Spectral gap of a quantum tree with 14 vertices and 13 wires

The wires are AB, BC, BD, BE, CF, CM, EG, EH, HI, HN, IJ, IK, IL of length 1. The Hamiltonian is −d²/dx², with ψ continuous and outgoing slopes that add up to zero at each vertex, so λ₁ = 0. Bound the gap λ₂. How far does it rise when two vertices are merged?

Bounds are rounded outwards (lower ones down, upper ones up). Percentages and ratios come from the printed bounds.

Cutting any wire disconnects the graph, so rearrangement compares it only with an interval of the same length 13 (Nicaise): λ₂ ≥ π²/169 ≥ 0.0584.

From above, take ψ linear on each wire, with A = −8, B = −7, C = −11, D = −8, E = −1, F = −12, G = −1, H = 6, I = 11, J = 12, K = 12, L = 12, M = −12, N = 6.

wire | ℓ | ∫ψ′² | ∫ψ | ∫ψ²
AB | 1 | 1 | −15/2 | 169/3
BC | 1 | 16 | −9 | 247/3
BD | 1 | 1 | −15/2 | 169/3
BE | 1 | 36 | −4 | 19
CF | 1 | 1 | −23/2 | 397/3
CM | 1 | 1 | −23/2 | 397/3
EG | 1 | 0 | −1 | 1
EH | 1 | 49 | 5/2 | 31/3
HI | 1 | 25 | 17/2 | 223/3
HN | 1 | 0 | 6 | 36
IJ | 1 | 1 | 23/2 | 397/3
IK | 1 | 1 | 23/2 | 397/3
IL | 1 | 1 | 23/2 | 397/3
all | 13 | 133 | −1/2 | 2992/3

With its mean removed, λ₂ ≤ 133/(2992/3 − (−1/2)²/13) = 20748/155581 ≤ 0.1334.

On all such functions, ∫ψ′² − 0.129∫ψ² has the diagonal (0.957, 3.828, 2.871, 0.957, 2.871, 0.957, 0.957, 2.871, 3.828, 0.957, 0.957, 0.957, 0.957, 0.957) and the off-diagonals −1.0215 for ℓ = 1. Of its pivots 0.957, 2.74, 2.49, 0.518, 2.06, 0.450, 0.404, 1.56, 3.16, 0.627, 0.453, −0.108, 1.33, 0.068, one is negative, so these functions' gap exceeds 0.129. The rest of a general ψ vanishes at the vertices, adds its energy without a cross term, and costs at least π². By Cauchy–Schwarz, 1/λ₂ ≤ 1/0.129 + 1/π², so λ₂ ≥ 0.1273. Dividing the wires into equal elements, the same two arguments give:

length | nodes | lower | upper | width/upper | time
1 | 14 | 0.1301 | 0.1320 | 1.4% | 1 ms
1/2 | 27 | 0.13042 | 0.13086 | 0.34% | 2 ms
1/4 | 53 | 0.13048 | 0.13060 | 0.092% | 4 ms
1/8 | 105 | 0.130498 | 0.130526 | 0.021% | 9 ms

On a wire of length ℓ, a solution of energy k² is fixed by its end values, which allows an exact count. The number of levels below k² is Σ⌊kℓ/π⌋ plus the number of negative Gaussian pivots of the vertex matrix with diagonal Σ cot kℓ and off-diagonals −1/sin kℓ.

Here every kℓ is below π, so only the pivots count.

k | pivots, A to N | count
0.36125 | 2.65, 7.56, 6.88, 1.43, 5.67, 1.24, 1.10, 4.24, 8.70, 1.73, 1.24, −0.374, 3.03, 9.7×10⁻⁵ | 1
0.36126 | 2.65, 7.56, 6.88, 1.43, 5.67, 1.24, 1.10, 4.24, 8.70, 1.73, 1.24, −0.374, 3.03, −0.00041 | 2

The count alone gives 0.1305015 ≤ λ₂ ≤ 0.1305088, and its lower bound is 2.2 times the first one.

Merging is one constraint, so the new gap lies between λ₂ and λ₃. The same count gives λ₃ ≤ 0.5267, and is repeated for seven of the 91 pairs, starting where the trial ψ differs most.

merged | trial ψ at its vertices | new λ₂ ≥ | new λ₂ ≤ | change of midpoint
F with J | −12, 12 | 0.36535 | 0.36536 | +180%
A with K | −8, 12 | 0.27263 | 0.27264 | +109%
H with M | 6, −12 | 0.25578 | 0.25579 | +96%
G with J | −1, 12 | 0.17639 | 0.17640 | +35%
D with E | −8, −1 | 0.15712 | 0.15713 | +20%
L with N | 12, 6 | 0.13998 | 0.13999 | +7.3%
B with D | −7, −8 | 0.13074 | 0.13075 | +0.18%

Among these, the largest rise is 180%, for F with J.